Bounds from concavity in the spinless t–V model on a chain with triangles, four-rings and four sites per cell at n = 1/2

Spinless fermions move on an infinite one-dimensional lattice with sites A, B, C and D in each cell. Each cell's bonds, with the far end's cell offset in brackets, are of five types:
  α: A–B
  β: B–C, B–D
  γ: C–D
  δ: A–C(1), D–A(1)
  ζ: D–C(1)
Coordination numbers are 3 for A and B, and 4 for C and D.

  H = Σ_bonds [−t T_ij + V q_i q_j],

with T_ij = c†_i c_j + h.c. and q_i = n_i − ½. Here t = 1 and V = 3. There are n = 1/2 fermions per site, or 2 per cell, and e is the ground-state energy per site. What do energy bounds at other values of V prove about w = ⟨∂H/∂V⟩ per site, in any ground state at V = 3?

Bounds on e and w are rounded outwards (lower ones down, upper ones up). Gaps come from the printed numbers.

Here w = 0.25⟨q_i q_j on α bonds⟩ + 0.5⟨q_i q_j on β bonds⟩ + 0.25⟨q_i q_j on γ bonds⟩ + 0.5⟨q_i q_j on δ bonds⟩ + 0.25⟨q_i q_j on ζ bonds⟩, averaged over equivalent terms. The ground state at V = 3 is a trial state at any other V, so e(V) ≤ e(3) + (V − 3)w. A lower bound at a larger V therefore limits w from below, and one at a smaller V from above.

Lower bounds come from Anderson's argument. In a symmetry-averaged state equivalent terms have equal means, so one cell of H − μ Σ q_i has the same mean as any cluster operator h with the same total coefficient for each type of term. That mean is at least the lowest level of h over all particle numbers. The equivalent sites are C ~ D. The coefficients are optimized on the sites D0 A1 B1 C1 D1 C2, and then on A0 B0 C0 D0 A1 B1 C1 D1 A2 B2 C2 D2 C3, in 4 s a point. Sites are named by position, so B1 is site B of cell 1. Upper bounds are from matrix-product states of bond dimension up to 56. The gap between the two is given relative to the energy that the upper bound gains over uncorrelated sites, filled at random. These have energy 0.

At V = 3, with sites numbered from 1 as listed, the coefficients on six sites, at μ = 1.24, round to
  h = −T_23 − 2(T_34 + T_35)/2 − T_45 − 2(T_12 + T_26)/2 − (T_14 + T_56)/2 + 3 q_2 q_3 + 6(q_3 q_4 + q_3 q_5)/2 + 3 q_4 q_5 + 6(q_1 q_2 + q_2 q_6)/2 + 3(q_1 q_4 + q_5 q_6)/2 − 1.24 q_2 − 1.24 q_3 − 1.09(q_1 + q_6)/2 − 1.39(q_4 + q_5)/2.
With 0, 1, 2, … fermions the lowest levels are about 7.73, 0.16, −4.79, −5.598, −5.602, −2.25, 2.77. The proved minimum gives e ≥ −5.6016/4 = −1.4004. A separate certificate, not shown, has less rounded coefficients, and its own minimum over all particle numbers gives −1.3997.

At V = 6, the coefficients on six sites, at μ = 1.68, round to
  h = −T_23 − 2(T_34 + T_35)/2 − T_45 − 2(T_12 + T_26)/2 − (T_14 + T_56)/2 + 6 q_2 q_3 + 12(q_3 q_4 + q_3 q_5)/2 + 6 q_4 q_5 + 12(q_1 q_2 + q_2 q_6)/2 + 6(q_1 q_4 + q_5 q_6)/2 − 1.68 q_2 − 1.68 q_3 − 1.64(q_1 + q_6)/2 − 1.72(q_4 + q_5)/2.
The levels are about 13.86, 1.61, −7.04, −8.547, −8.40, −1.75, 7.14. The proved minimum gives e ≥ −8.5472/4 = −2.1368.

The table's other lower bounds, including all those on 13 sites, come from separate certificates that are not shown. Unless stated otherwise, what follows uses the better lower bound in each row.
V | lower bound, 6 sites | lower bound, 13 sites | upper bound | gap
0 | −0.8976 | −0.7889 | – | –
0.75 | −0.9998 | −0.8697 | – | –
1.5 | −1.1168 | −0.9696 | −0.9363 | 3.6%
2.25 | −1.2498 | −1.0938 | – | –
3 | −1.3997 | −1.2473 | −1.2325 | 1.2%
4.5 | −1.7458 | −1.6225 | – | –
6 | −2.1368 | −2.0412 | −2.0396 | 0.078%
9 | −2.9877 | −2.9258 | – | –
12 | −3.8801 | −3.8358 | – | –

The chords from V = 3 are:
  to 0: w ≤ (−1.2325 + 0.7889)/3 ≤ −0.147
  to 0.75: w ≤ (−1.2325 + 0.8697)/2.25 ≤ −0.161
  to 1.5: w ≤ (−1.2325 + 0.9696)/1.5 ≤ −0.175
  to 2.25: w ≤ (−1.2325 + 1.0938)/0.75 ≤ −0.184
  to 4.5: w ≥ (−1.6225 + 1.2325)/1.5 ≥ −0.260
  to 6: w ≥ (−2.0412 + 1.2325)/3 ≥ −0.270
  to 9: w ≥ (−2.9258 + 1.2325)/6 ≥ −0.283
  to 12: w ≥ (−3.8358 + 1.2325)/9 ≥ −0.290
So −0.260 ≤ w ≤ −0.184, from V = 4.5 and 2.25. The trial state has −0.237 (uncertified). With six sites the range is −0.293 to −0.111.

At V = 1.5 the best chords go to 3 and 0: w ≥ (−1.2473 + 0.9363)/1.5 ≥ −0.208 and w ≤ (−0.9363 + 0.7889)/1.5 ≤ −0.098, against −0.151 in the trial state.
At V = 6 the best chords go to 9 and 4.5: w ≥ (−2.9258 + 2.0396)/3 ≥ −0.296 and w ≤ (−2.0396 + 1.6225)/1.5 ≤ −0.278, against −0.288 in the trial state.
Thus w falls by at least 0.07 from V = 1.5 to 6. Concavity also fills in the table: e(3.75) is at least the average of −1.2473 and −1.6225, so at least −1.4349, and at most −1.2325 + 0.75 × (−0.184) ≤ −1.3705.